Order of two Bloch levels at M in a square lattice with plane group p4mm

A particle in the infinite continuum has H = −∇² + V, with

V = 0.8 C₁ + 0.8 C₂ − 0.6 C₃
C₁ = cos x + cos y
C₂ = cos 2x cos y + cos x cos 2y
C₃ = cos 2x cos 2y

Lengths are in units of a/2π and energies of (2πħ/a)²/2m, for a square of side a. Reciprocal vectors G = (h, j) have integer entries, and |G|² = h² + j².

At Bloch vector k = (1/2, 1/2), sector A is even under (x, y) → (−y, −x), and odd under (−x, y). Sector B is even under (−x, y), and odd under (x, −y). Bound their lowest levels, E_A and E_B, and Δ = E_B − E_A.

Bounds are rounded outwards (lower ones down, upper ones up), and each term in a sum's upper bound is rounded up. Percentages, and bounds on Δ for this V, come from the printed numbers.

Term by term, V ≥ v = −(0.8×2 + 0.8×2 + 0.6×1) = −3.8.

Sector A has symmetrized waves of kinetic energy 0.5, 2.5, 4.5, …, of which six are needed.

function | kinetic energy t | mean square
f₁ = sin(x/2) sin(y/2) | 0.5 | 1/4
f₂ = sin(3x/2) sin(y/2) + sin(x/2) sin(3y/2) | 2.5 | 1/2
f₃ = sin(3x/2) sin(3y/2) | 4.5 | 1/4
f₄ = sin(5x/2) sin(y/2) + sin(x/2) sin(5y/2) | 6.5 | 1/2
f₅ = sin(5x/2) sin(3y/2) + sin(3x/2) sin(5y/2) | 8.5 | 1/2
f₆ = sin(5x/2) sin(5y/2) | 12.5 | 1/4

C₁f₁ = −f₁ + (1/2) f₂
C₂f₁ = (1/4) f₂ − (1/2) f₃ − (1/4) f₄ + (1/4) f₅
C₃f₁ = (1/4) f₃ − (1/4) f₅ + (1/4) f₆
Vf₁ = −0.8 f₁ + 0.6 f₂ − 0.55 f₃ − 0.2 f₄ + 0.35 f₅ − 0.15 f₆

So f₁ has energy θ = 0.5 − 0.8 = −0.3, and squared couplings (after normalization) w₂ = 0.6²×2 = 0.72, w₃ = 0.55² = 0.3025, w₄ = 0.2²×2 = 0.08, w₅ = 0.35²×2 = 0.245 and w₆ = 0.15² = 0.0225. Orthogonal to f₁, H ≥ t + v ≥ 2.5 − 3.8 = −1.3. By the Schur complement, any E below −1.3 with Σ w/(t + v − E) ≤ θ − E is a lower bound. At E = −1.84 the sum is 0.72/0.54 + 0.3025/2.54 + 0.08/4.54 + 0.245/6.54 + 0.0225/10.54 ≤ 1.334 + 0.120 + 0.018 + 0.038 + 0.003 = 1.513, and θ − E = 1.54, so E_A ≥ −1.84. Temple's inequality gives nothing from f₁, since −1.3, the bound on the sector's second level, doesn't exceed θ. V averages −0.95 in f₂, so f₁ + u f₂ has energy (−0.3 + 2.4 u + 3.1 u²)/(1 + 2 u²), and u = −0.28 gives E_A ≤ −0.63.

Sector B starts at t = 0.5, 2.5, 2.5, …, of which nine are needed.

function | t | mean square
g₁ = cos(x/2) sin(y/2) | 0.5 | 1/4
g₂ = cos(3x/2) sin(y/2) | 2.5 | 1/4
g₃ = cos(x/2) sin(3y/2) | 2.5 | 1/4
g₄ = cos(3x/2) sin(3y/2) | 4.5 | 1/4
g₅ = cos(5x/2) sin(y/2) | 6.5 | 1/4
g₆ = cos(x/2) sin(5y/2) | 6.5 | 1/4
g₇ = cos(5x/2) sin(3y/2) | 8.5 | 1/4
g₈ = cos(3x/2) sin(5y/2) | 8.5 | 1/4
g₉ = cos(5x/2) sin(5y/2) | 12.5 | 1/4

C₁g₁ = (1/2) g₂ + (1/2) g₃
C₂g₁ = −(1/4) g₂ − (1/4) g₃ − (1/4) g₅ + (1/4) g₆ + (1/4) g₇ + (1/4) g₈
C₃g₁ = −(1/4) g₄ − (1/4) g₇ + (1/4) g₈ + (1/4) g₉
Vg₁ = 0.2 g₂ + 0.2 g₃ + 0.15 g₄ − 0.2 g₅ + 0.2 g₆ + 0.35 g₇ + 0.05 g₈ − 0.15 g₉

Here θ = 0.5, and w₂ = 0.2² = 0.04, w₃ = 0.2² = 0.04, w₄ = 0.15² = 0.0225, w₅ = 0.2² = 0.04, w₆ = 0.2² = 0.04, w₇ = 0.35² = 0.1225, w₈ = 0.05² = 0.0025 and w₉ = 0.15² = 0.0225. E must stay below 2.5 − 3.8 = −1.3. At E = −1.35 the sum is 0.08/0.05 + 0.0225/2.05 + 0.08/4.05 + 0.125/6.05 + 0.0225/10.05 ≤ 1.600 + 0.011 + 0.020 + 0.021 + 0.003 = 1.655, and θ − E = 1.85, so E_B ≥ −1.35. Temple fails, as −1.3 ≤ θ. V averages −0.4 in g₂, so g₁ + u g₂ has energy (0.5 + 0.4 u + 2.1 u²)/(1 + u²), and u = −0.12 gives E_B ≤ 0.48.

So far −0.72 ≤ Δ ≤ 2.32, which leaves the order open. Now let P project on a sector's n functions of least kinetic energy, listed above or not. Ritz's upper bound ignores the rest. Schur's lower bound keeps the couplings to them, but lowers V to −3.8 among them. Aronszajn's lowers W = V + 3.8 ≥ 0 to WP(PWP)⁻¹PW, and also bounds the second level, which Temple's inequality needs.

sector | n | Ritz (upper) | Schur | Aronszajn | Temple | (upper − best lower)/splitting | time
A | 1 | −0.30 | −1.84 | −1.63 | −8.16 | 105% | 4 ms
A | 3 | −0.72 | −0.91 | −0.89 | −1.08 | 13% | 3 ms
A | 7 | −0.8374 | −0.8428 | −0.8425 | −0.8644 | 0.40% | 3 ms
A | 16 | −0.8417675 | −0.8417709 | −0.8417708 | −0.8418151 | 0.00026% | 4 ms
B | 1 | 0.50 | −1.35 | −1.33 | no bound | 145% | 3 ms
B | 3 | 0.462 | 0.362 | 0.367 | −1.258 | 7.5% | 3 ms
B | 8 | 0.4264 | 0.4198 | 0.4200 | 0.3905 | 0.51% | 4 ms
B | 19 | 0.421734 | 0.421701 | 0.421701 | 0.421245 | 0.0026% | 4 ms
B | 43 | 0.42170499 | 0.42170498 | 0.42170498 | 0.42170491 | 7.9×10⁻⁷% | 6 ms

Hence 1.26347248 ≤ Δ ≤ 1.26347579, and A is lower. Among all the levels at this k (uncertified), E_A is band 1 and E_B is shared by bands 2 and 3.

First-order perturbation theory gives Δ = 0.8. Second order gives −0.3 − 0.72/2 − 0.3025/4 − 0.08/6 − 0.245/8 − 0.0225/12 ≈ −0.78146 for A, which is provably too high, by about 4.8% of |Δ|. For B it gives 0.5 − 0.08/2 − 0.0225/4 − 0.08/6 − 0.125/8 − 0.0225/12 ≈ 0.42354, which is provably too high, by about 0.15% of |Δ|.

With λV in place of V, the two unrounded second-order sums predict Δ ≈ 0.8 λ + 0.405 λ².

λ | predicted | certified Δ
−1 | −0.395 | [−0.545, −0.544]
0.25 | 0.225 | [0.227, 0.228]
0.5 | 0.501 | [0.514, 0.515]
1 | 1.21 | [1.26, 1.27]
2 | 3.22 | [3.10, 3.11]
4 | 9.68 | [5.83, 5.84]